Relaxation rate of a kinetically constrained spin chain

In equilibrium the sites of an infinite chain independently hold 0 or 1, with probabilities 1/3 and 2/3. Site i is redrawn at rate 1 in the surroundings 0·01, 0·11, 1·10, 1·11 (the dot is site i), and is frozen otherwise. Bound the generator's gap Δ.

All bounds are rounded outwards (lower ones down, upper ones up). The percentage width comes from the printed bounds.

Minus the generator is H = Σhᵢ, where hᵢ = g(1 − average over site i), and the rate g depends on the context, which is written with a dot for that site. A site with 11 on its right is always mobile, so that string can spread to free any site, and only constants are invariant.

On 2 free sites (in parentheses) between fixed ones, the nonzero blocks of H are
0(00,01)01 (and 1 more with this spectrum): [[2,−2], [−1,1]]/3, eigenvalues 0, 1
0(00,01,10,11)10 (and 1 more with this spectrum): [[2,0,−2,0], [0,2,0,−2], [−1,0,3,−2], [0,−1,−1,2]]/3, characteristic polynomial x(x − 1)(3x² − 6x + 2), eigenvalues 0, (3 − √3)/3, 1, (3 + √3)/3
0(00,01,10,11)11: [[4,−2,−2,0], [−1,3,0,−2], [−1,0,3,−2], [0,−1,−1,2]]/3, eigenvalues 0, 1 (×2), 2
1(00,01,11)01: [[2,−2,0], [−1,3,−2], [0,−1,1]]/3, characteristic polynomial x(9x² − 18x + 7), eigenvalues 0, (3 − √2)/3, (3 + √2)/3
1(01,10,11)10: [[2,0,−2], [0,2,−2], [−1,−1,2]]/3, eigenvalues 0, 2/3, 4/3

On 3 free sites, the slowest blocks of H are
0(000,001,011,100,101,111)01: [[2,−2,0,0,0,0], [−1,3,0,0,−2,0], [0,0,2,0,0,−2], [0,0,0,2,−2,0], [0,−1,0,−1,4,−2], [0,0,−1,0,−1,2]]/3, characteristic polynomial x(x − 1)(81x⁴ − 324x³ + 414x² − 192x + 28), eigenvalues 0, 0.283, 0.497, 1, 1.25, …
0(000,001,010,011,101,110,111)10: [[2,0,−2,0,0,0,0], [0,4,0,−2,−2,0,0], [−1,0,3,−2,0,0,0], [0,−1,−1,4,0,0,−2], [0,−1,0,0,3,0,−2], [0,0,0,0,0,2,−2], [0,0,0,−1,−1,−1,3]]/3, characteristic polynomial x(x − 1)(3x − 4)(81x⁴ − 378x³ + 567x² − 306x + 50), eigenvalues 0, 0.295, 0.617, 1, 4/3, …
1(000,001,010,011,100,101,110,111)11: [[4,−2,−2,0,0,0,0,0], [−1,3,0,−2,0,0,0,0], [−1,0,5,−2,0,0,−2,0], [0,−1,−1,4,0,0,0,−2], [0,0,0,0,2,−2,0,0], [0,0,0,0,−1,3,0,−2], [0,0,−1,0,0,0,3,−2], [0,0,0,−1,0,−1,−1,3]]/3, characteristic polynomial x(x − 1)(3x − 4)(27x⁵ − 180x⁴ + 438x³ − 474x² + 219x − 34), eigenvalues 0, 0.317, 0.609, 1, 4/3, …

Upper bounds. A test function Σₓe^(ikx)uₓ gives Δ ≤ f/S, its Dirichlet form over its variance, per site. Below, [w] is 1 where the string w occurs and 0 elsewhere. For u = [100100] at k = 2π/3, f sums probability × rate × |change|² over one direction of each move that contributes: 10010(1→0)01 16/6561 × 1/3 × 1; 10010(1→0)11 32/6561 × 1/3 × 1. S is the Fourier sum of the covariances at all distances, and both come from unrounded values. The best few distinct bounds from each length of string, with k the best multiple of π/2 or π/3 for each u:
u | mean | covariance at distance 0, 1, … | k | S | f | Δ ≤
[0] | 1/3 | 2/9 | 0 | 2/9 | 4/27 | 2/3
[00] | 1/9 | 8/81, 2/81 | 0 | 4/27 | 8/81 | 2/3
[10] | 2/9 | 14/81, −4/81 | π | 22/81 | 28/243 | 14/33
[100] | 2/27 | 50/729, −4/729, −4/729 | π/2 | 58/729 | 8/243 | 12/29
[110] | 4/27 | 92/729, −16/729, −16/729 | π | 92/729 | 40/729 | 10/23
[1001] | 4/81 | 308/6561, −16/6561, −16/6561, 8/6561 | 2π/3 | 356/6561 | 8/243 | 54/89
[00100] | 2/243 | 482/59049, −4/59049, −4/59049, 32/59049, … | 2π/3 | 182/19683 | 316/59049 | 158/273
[100100] | 4/729 | 0.00546, −16/531441, −16/531441, 0.000376, … | 2π/3 | 3364/531441 | 16/6561 | 324/841
Optimizing u on 2, 3, 7, 9 sites (2, 4, 64, 256 parameters, 0.3 s) gives Δ ≤ 0.353, 0.214, 0.149, 0.139 at k = π.

Lower bounds. Let εₘ be the least nonzero level of m consecutive terms with the worst fixed boundary. Terms more than 2 apart commute, so their products are ≥ 0, and ‖h‖ ≤ 1. Squaring the block and adding its translates, as Knabe did, then gives Δ ≥ (mεₘ − 2²)/(m − 2), which no length below makes positive. More flexibly, a semidefinite program makes Σᵢⱼhᵢhⱼ/(m − |i − j|) − γΣhᵢ/m + Y⊗1 − 1⊗Y ≥ 0 on the block, where Y acts on the excited states of m − 1 terms, within each class of strings that they connect. Over all translates Y cancels and only distant products are missing, so H² ≥ γH and Δ ≥ γ.
m | largest matrix | εₘ ≥ | that boundary | unknowns in Y | γ | seconds
3 | 8 | 0.2828 | 0…01 | 26 | fails (≈ −0.19) | 0.02
4 | 16 | 0.1832 | 0…01 | 131 | 0.0420 | 0.1
5 | 32 | 0.1448 | 1…01 | 576 | 0.0927 | 0.2
6 | 64 | 0.1360 | 1…01 | 2422 | 0.108 | 3
7 | 128 | 0.1283 | 0…01 | – | not run | 0.06
8 | 256 | 0.1241 | 1…01 | – | not run | 0.2

What mattered at m = 5. Each version of that inequality is limited by a worst block state (uncertified), whose products at distance 0, 1, … add up to about the best γ, in units of its energy. With Y = 0 it has 5, 25, 21, 39, 10% of its energy on successive terms, whereas Y forces equal shares.
version | % of its energy in the leading contexts | products by distance | γ
Y = 0 | 1·10: 40, 0·01: 32, 0·11: 23, 1·11: 5 | 1.000, −0.579, −0.642, 0.014, 0.001 | none
no products beyond distance 2 | 0·11: 34, 1·11: 30, 0·01: 20, 1·10: 16 | 1.000, −0.478, −0.578 | none
full | 0·11: 38, 1·11: 29, 0·01: 18, 1·10: 15 | 1.0000, −0.4445, −0.5257, 0.0523, 0.0107 | 0.0927

So 0.108 ≤ Δ ≤ 0.139, a width of 22% of the upper bound.